An electron in a hard sphere with a cubic field

In atomic units and without spin, H = ½p² − 10(x⁴ + y⁴ + z⁴ − 3x²y² − 3y²z² − 3z²x²) in the continuum ball r < 1, with ψ = 0 at its wall. Enclose E, the lowest level with L_z ≡ 0 mod 4, even parity in y and even parity in z. Levels are counted within that sector.

Bounds are rounded outwards (lower ones and floors down, upper ones up). Gaps come from the printed numbers.

Split off U = −10(x⁴ + y⁴ + z⁴ − 3x²y² − 3y²z² − 3z²x²), which is at least −10 in the ball. The rest separates, and local energies bound its first levels:
level | orbital (m) | at least | with U = −10
1 | 1s | 4.93 | −5.07
2 | 3d (0) | 16.60 | 6.60
3 | 2s | 19.73 | 9.73
4 | 5g (0) | 33.47 | 23.47

Try f = (1 − r)Y(0, 0), where Y(ℓ, m) are normalized spherical harmonics with Condon–Shortley signs, taken real and going as cos mφ.
  (x⁴ + y⁴ + z⁴ − 3x²y² − 3y²z² − 3z²x²)Y(0, 0) = r⁴[(√35/21)Y(4, 4) + (1/3)Y(4, 0)], and ⟨r⁴⟩ = 5/42.
With ⟨½p²⟩ = 5, E ≤ 5, and the variance is 5.666. Temple's bound E ≥ ⟨H⟩ − variance/(ρ − ⟨H⟩) needs a floor ρ under level 2 but above ⟨H⟩, and 6.60 is one.

To raise it, replace U by sU − 10(1 − s), so that every level rises with s. A floor ρ for one level then stays valid at larger s. There, each negative root of (H − ρ)v = μ(H − ρ)²v in a basis gives a floor ρ + 1/μ for one of the levels below (Lehmann). With 100 polynomials, and each s chosen beforehand from their Ritz values:
s | floor used | new floors, from level 1 | seconds, given the matrices
1 | 23.47 for level 4 | 4.91, 15.90, 19.65 | 0.008
With ρ = 15.90 as the floor for level 2, the single function f gives about 5.000 − 5.666/10.9, so E ≥ 4.48.

Lehmann's lower bound is Temple's for the best mixture. Here it and Ritz's upper bound use polynomials in r, x, y and z that vanish at the wall, and Δ ≈ 11.0 is the distance to level 2.
degree | functions | Lehmann from 6.60 | Lehmann from 15.90 | Ritz | gap/Δ | seconds, given the matrices
1 | 1 | 1.4 | 4.48 | 5.01 | 0.048 | 0.007
2 | 2 | 1.4 | 4.48 | 5.01 | 0.048 | 0.003
3 | 4 | 4.56 | 4.879 | 4.935 | 0.0051 | 0.005
4 | 6 | 4.56 | 4.880 | 4.935 | 0.0050 | 0.004
5 | 10 | 4.75 | 4.895 | 4.917 | 0.0020 | 0.004
7 | 20 | 4.9128 | 4.91384 | 4.91402 | 1.6e-5 | 0.004
9 | 35 | 4.91365 | 4.913949 | 4.914000 | 4.6e-6 | 0.004
11 | 56 | 4.9139949 | 4.91399610 | 4.91399631 | 1.9e-8 | 0.008

The best function has ⟨x⁴ + y⁴ + z⁴ − 3x²y² − 3y²z² − 3z²x²⟩ ≈ 0.00424 (f has 0), and its largest weights are 0.99925 on Y(0, 0), 4.3e-4 on Y(4, 0), 3.1e-4 on Y(4, 4) and 3.2e-7 on Y(6, 4) (uncertified).

Scaling the applied field:
factor | steps in s | level 2's floor before | after | lower | upper
0.1 | 0 | 15.60 | 15.60 | 4.9346 | 4.9347
0.3 | 1 | 13.60 | 16.41 | 4.9329 | 4.9330
0.7 | 1 | 9.60 | 16.12 | 4.9247 | 4.9248
1 | 1 | 6.60 | 15.90 | 4.9139 | 4.9140
1.3 | 1 | 3.60 | 15.66 | 4.8992 | 4.8993